Lattice gas on the ABC-stacked kagome lattice, with V₁, V₂ and V₃′

The infinite ABC-stacked kagome lattice has sites (3,0,0), (1,1,0), (0,1,1), repeated with periods (2,0,1), (0,2,−1) and (−2,2,1), with metric R² = x² + xy + y² + 4z². Each site has an occupation n = 0 or 1, and H = Σ V nᵢnⱼ, counting each pair once, with couplings labelled by symmetry class.

class | R² | example | pairs per site
1 | 3 | (3,0,0) to (1,1,0) | 2
2 | 5 | (1,1,0) to (0,1,1) | 2
3′ | 8 | (0,3,0) to (0,1,1) | 1

Bound the least energy per site E₀ at each density θ from 0 to 1/2, for (V₁, V₂, V₃′) = (3, 2, 1), (20, 17, −14) and (5, 1, 5).

With spatial averages θ = ⟨n⟩ and P = ⟨nᵢnⱼ⟩, the energy per site is E = 2V₁P₁ + 2V₂P₂ + V₃′P₃′. An inequality that holds in every state of a small cluster can be averaged over all the cluster's symmetry images. That makes it a linear constraint on these moments in any configuration, periodic or not. Below, a, b, c, … are the values on a cluster's sites, in order, and brackets give the classes of their pairs. Coexisting domains of two structures attain the chord between their points (θ, E). Kanamori's method proves a chord to be E₀ by writing E minus the chord as a sum of nonnegative terms.

For (3, 2, 1), E = 6P₁ + 4P₂ + P₃′. A search of periodic cells suggests these structures, with moments (θ, P₁, P₂, P₃′):
I: the empty lattice; (0, 0, 0, 0); E = 0
II: particles only at (0,1,1), with periods (2,2,0), (−2,4,0), (0,2,2) (6-site cell, space group C2/m); (1/6, 0, 0, 0); E = 0
III: particles only where y ≡ 0 mod 2 (3-site cell, space group C2/m); (1/3, 0, 0, 1/3); E = 1/3
IV: particles only at (0,1,1), (1,2,1), (1,0,2), with periods (2,2,0), (−2,4,0), (0,2,2) (6-site cell, space group P-1); (1/2, 1/6, 1/6, 1/3); E = 2

Chord I–II is exact, as E = 6P₁ + 4P₂ + P₃′ ≥ 0.
On the octahedron a (1,1,0), b (−1,2,0), c (0,3,0), d (0,1,1), e (1,2,1), f (−1,3,1) [ab, ac, bc, de, df, ef in class 1; ad, ae, bd, bf, ce, cf in 2; af, be, cd in 3′], the integer N = a+b+c+d+e+f has ⟨N⟩ = 6θ and ⟨N²⟩ = 6θ + 12P₁ + 12P₂ + 6P₃′, so (N−1)(N−2) ≥ 0 gives L₁ = 1 − 6θ + 6P₁ + 6P₂ + 3P₃′ ≥ 0.
Chord II–III is exact, as E − (2θ − 1/3) = (1/3)L₁ + 4P₁ + 2P₂ ≥ 0.
On the triangle a (1,1,0), b (0,1,1), c (1,2,1) [bc in 1; ab, ac in 2], (a+b+c−1)(a+b+c−2) ≥ 0 gives L₂ = 1 − 3θ + P₁ + 2P₂ ≥ 0.
On (2,−1,0), (3,0,0), (1,1,0) [all pairs in class 1], (a+b+c−1)(a+b+c−2) ≥ 0 gives L₃ = 1 − 3θ + 3P₁ ≥ 0.
On the sites of L₁, N = a+b+c+d+e+f has ⟨N⟩ = 6θ and ⟨N²⟩ = 6θ + 12P₁ + 12P₂ + 6P₃′, so (N−2)(N−3) ≥ 0 gives L₄ = 1 − 4θ + 2P₁ + 2P₂ + P₃′ ≥ 0.
Chord III–IV is exact, as E − (10θ − 3) = L₂ + L₃ + L₄ ≥ 0.

So at chemical potential μ the ground state has θ = 1/6 for 0 < μ < 2 and θ = 1/3 for 2 < μ < 10. A linear program at fixed θ also bounds E₀, starting from the range that the one-site moment leaves each term alone (Fréchet's inequalities). The table gives its bound at the θ of II, III and IV as larger clusters are admitted, and the worst gap there, relative to the 8/9 by which III beats a random arrangement with the same θ, which has E = 11/9.

θ | 1/6 | 1/3 | 1/2 | gap
each term alone (Fréchet) | 0 | 0 | 0 | 225%
plus L on ≤ 3 sites | 0 | 0 | 5/3 | 38%
plus L on ≤ 6 sites | 0 | 1/3 | 2 | 0

For (20, 17, −14), E = 40P₁ + 34P₂ − 14P₃′. The candidates are:
I: θ = 0, E = 0
III: θ = 1/3, E = −14/3
V: vacancies only where y ≡ 0 mod 2 (3-site cell, space group C2/m); (2/3, 1/3, 1/3, 2/3); E = 46/3

On (0,3,0), (0,1,1) [in class 3′], L₅ = ⟨a(1−b)⟩ = θ − P₃′ ≥ 0.
Chord I–III is exact, as E + 14θ = 14L₅ + 40P₁ + 34P₂ ≥ 0.
Chord III–V is exact, as E − (60θ − 74/3) = 17L₂ + (23/3)L₃ + 14L₅ ≥ 0.
So θ = 1/3 for −14 < μ < 60.

For (5, 1, 5), E = 10P₁ + 2P₂ + 5P₃′. The candidates are:
I: θ = 0, E = 0
II: θ = 1/6, E = 0
VI: particles only at (1,1,0), (1,2,1), with periods (2,2,0), (−2,4,0), (0,2,2) (6-site cell, space group C2/c); (1/3, 0, 1/6, 0); E = 1/3
VII: particles only where x + y + z ≡ 0 mod 2 (6-site cell, space group C2/m); (1/2, 1/6, 1/3, 0); E = 7/3

Chord I–II is exact, as E = 10P₁ + 2P₂ + 5P₃′ ≥ 0.
Chord II–VI is exact, as E − (2θ − 1/3) = (1/3)L₁ + 8P₁ + 4P₃′ ≥ 0.
Chord VI–VII is exact, as E − (12θ − 11/3) = (8/3)L₃ + L₄ + 4P₃′ ≥ 0.
So θ = 1/6 for 0 < μ < 2 and θ = 1/3 for 2 < μ < 12. At θ = 1/2 the linear program's bound, with Fréchet's inequalities always kept, drops from 7/3 to 1 without L₃ and 2 without L₄. No other single L matters there.

The searches whose results were kept took 0.01 s, with candidate clusters and inequalities already listed.